The first gap of a non-separable three-dimensional optical lattice, without searching the zone

An atom in the infinite continuum has H = −(∂x² + ∂y² + 1.5∂z²) + V, of period 2π in each coordinate, with

V = −C₁ − 1.5 C₂ − 1.5 C₃ − 0.3 C₄ − 0.6 C₅ − 0.3 C₆ − 0.4 C₇
C₁ = cos x
C₂ = cos y
C₃ = cos z
C₄ = cos x cos y
C₅ = cos y cos z
C₆ = cos 2x cos y
C₇ = cos 2y cos z

All quantities are dimensionless, and Eₙ(k) is the nth Bloch level. Bound Δ = min E₂(k) − max E₁(k).

Bounds are rounded outwards (lower ones down, upper ones up). Percentages and bounds on Δ come from the printed numbers.

First compare with separable potentials. For factors in [−1, 1], a product falls short of 1 by at most the sum of their shortfalls, and is at most the mean of their squares. Both bounds are exact at the origin:

−1 + cos x + cos y ≤ C₄ ≤ 1/2 + (1/4) cos 2x + (1/4) cos 2y
−1 + cos y + cos z ≤ C₅ ≤ 1/2 + (1/4) cos 2y + (1/4) cos 2z
−1 + cos 2x + cos y ≤ C₆ ≤ 1/2 + (1/4) cos 4x + (1/4) cos 2y
−1 + cos 2y + cos z ≤ C₇ ≤ 1/2 + (1/4) cos 4y + (1/4) cos 2z
V ≥ V₋ = −0.8 − cos x − 0.075 cos 2x − 0.075 cos 4x − 1.5 cos y − 0.3 cos 2y − 0.1 cos 4y − 1.5 cos z − 0.25 cos 2z
V ≤ V₊ = 1.6 − 1.3 cos x − 0.3 cos 2x − 2.7 cos y − 0.4 cos 2y − 2.5 cos z

Their bands are sums of one-dimensional bands, whose edges are periodic or antiperiodic levels. Leaving out the constants:

axis | V₋: band 1 starts above | V₋: band 2 starts above | V₊: band 1 ends below
x | −0.394 | 0.614 | −0.638
y | −0.800 | 0.727 | −1.769
z | −0.619 | 0.951 | −1.225

So E₁ ≤ 1.6 − 0.638 − 1.769 − 1.225 = −2.032 and, exciting along x, E₂ ≥ −0.8 + 0.614 − 0.8 − 0.619 = −1.605. That proves Δ ≥ 0.427.

Next put walls at x, y, z = ±π. Every Bloch state is allowed by free (Neumann) walls, and every state within hard (Dirichlet) walls obeys any Bloch condition. So at all k, E₂ is at least the second free level N₂, and E₁ at most the first hard level D₁. The box's states separate by parity. Term by term, V ≥ v = −(1×1 + 1.5×1 + 1.5×1 + 0.3×1 + 0.6×1 + 0.3×1 + 0.4×1) = −5.6.

The factor cosⁿ(x/2) vanishes on the walls, and has ⟨−∂x²⟩ = n²/(8n − 4) and ⟨cos hx⟩ = n!²/[(n − h)!(n + h)!]. The product with n = 3, 4 and 3 has kinetic energy 9/20 + 4/7 + 27/40, and ⟨C₁⟩ = 3/4, ⟨C₂⟩ = 4/5, ⟨C₃⟩ = 3/4, ⟨C₄⟩ = 3/5, ⟨C₅⟩ = 3/5, ⟨C₆⟩ = 6/25 and ⟨C₇⟩ = 3/10. So D₁ ≤ −2.110, which with the bound from V₋ gives Δ ≥ 0.505.

N₂ is the least of the second all-even free level and the other parities' lowest ones.

In large bases of sines and cosines, Ritz's method and a Schur complement, with V ≥ −5.6 on the omitted functions, give:

walls | first function | its energy | lowest level | second level
free | 1 | 0 | [−2.234, −2.233] | [−0.310, −0.309]
free | sin(z/2) | 1.125 | [−0.345, −0.344] | –
free | sin(y/2) | 1 | [−0.312, −0.311] | –
free | sin(x/2) | 0.75 | [−0.96402, −0.96401] | –
free | sin(y/2) sin(z/2) | 1.975 | [1.097, 1.098] | –
free | sin(x/2) sin(z/2) | 1.875 | [0.897, 0.898] | –
free | sin(x/2) sin(y/2) | 1.675 | [0.717, 0.718] | –
free | sin(x/2) sin(y/2) sin(z/2) | 2.65 | [2.078, 2.079] | –
hard | cos(x/2) cos(y/2) cos(z/2) | −1.35 | [−2.19212, −2.19211] | –

So N₂ ≥ −0.96402, from the sin(x/2) level, D₁ ≤ −2.19211, and Δ ≥ 1.22809. Conversely, E₂ ≤ −0.96401 at k = (1/2, 0, 0) and E₁ ≥ −2.19212 at (1/2, 1/2, 1/2), so Δ ≤ 1.22811. Reflected in the walls, a box's states are Bloch states, and here the walls lose nothing within the precision. Smaller bases, with at least one function for each level, fall short of that upper bound on Δ as follows.

kinetic energy up to | free functions | N₂ ≥ | D₁ ≤ | Δ ≥ | relative shortfall | time
1 | 10 | −4.61 | −1.34 | −3.27 | 366% | 36 ms
2.5 | 28 | −3.53 | −1.34 | −2.19 | 278% | 0.1 s
5 | 65 | −1.30 | −2.06 | 0.76 | 38% | 47 ms
10 | 158 | −0.972 | −2.186 | 1.214 | 1.1% | 46 ms
20 | 400 | −0.96403 | −2.19205 | 1.22802 | 0.0073% | 71 ms

Moving one pair of walls to 0 and 2π gives N₂ ≥ −2.218 and D₁ ≤ −0.934 for x; N₂ ≥ −2.231 and D₁ ≤ −0.235 for y; N₂ ≥ −2.212 and D₁ ≤ −0.318 for z. Each of these fails to separate the bands.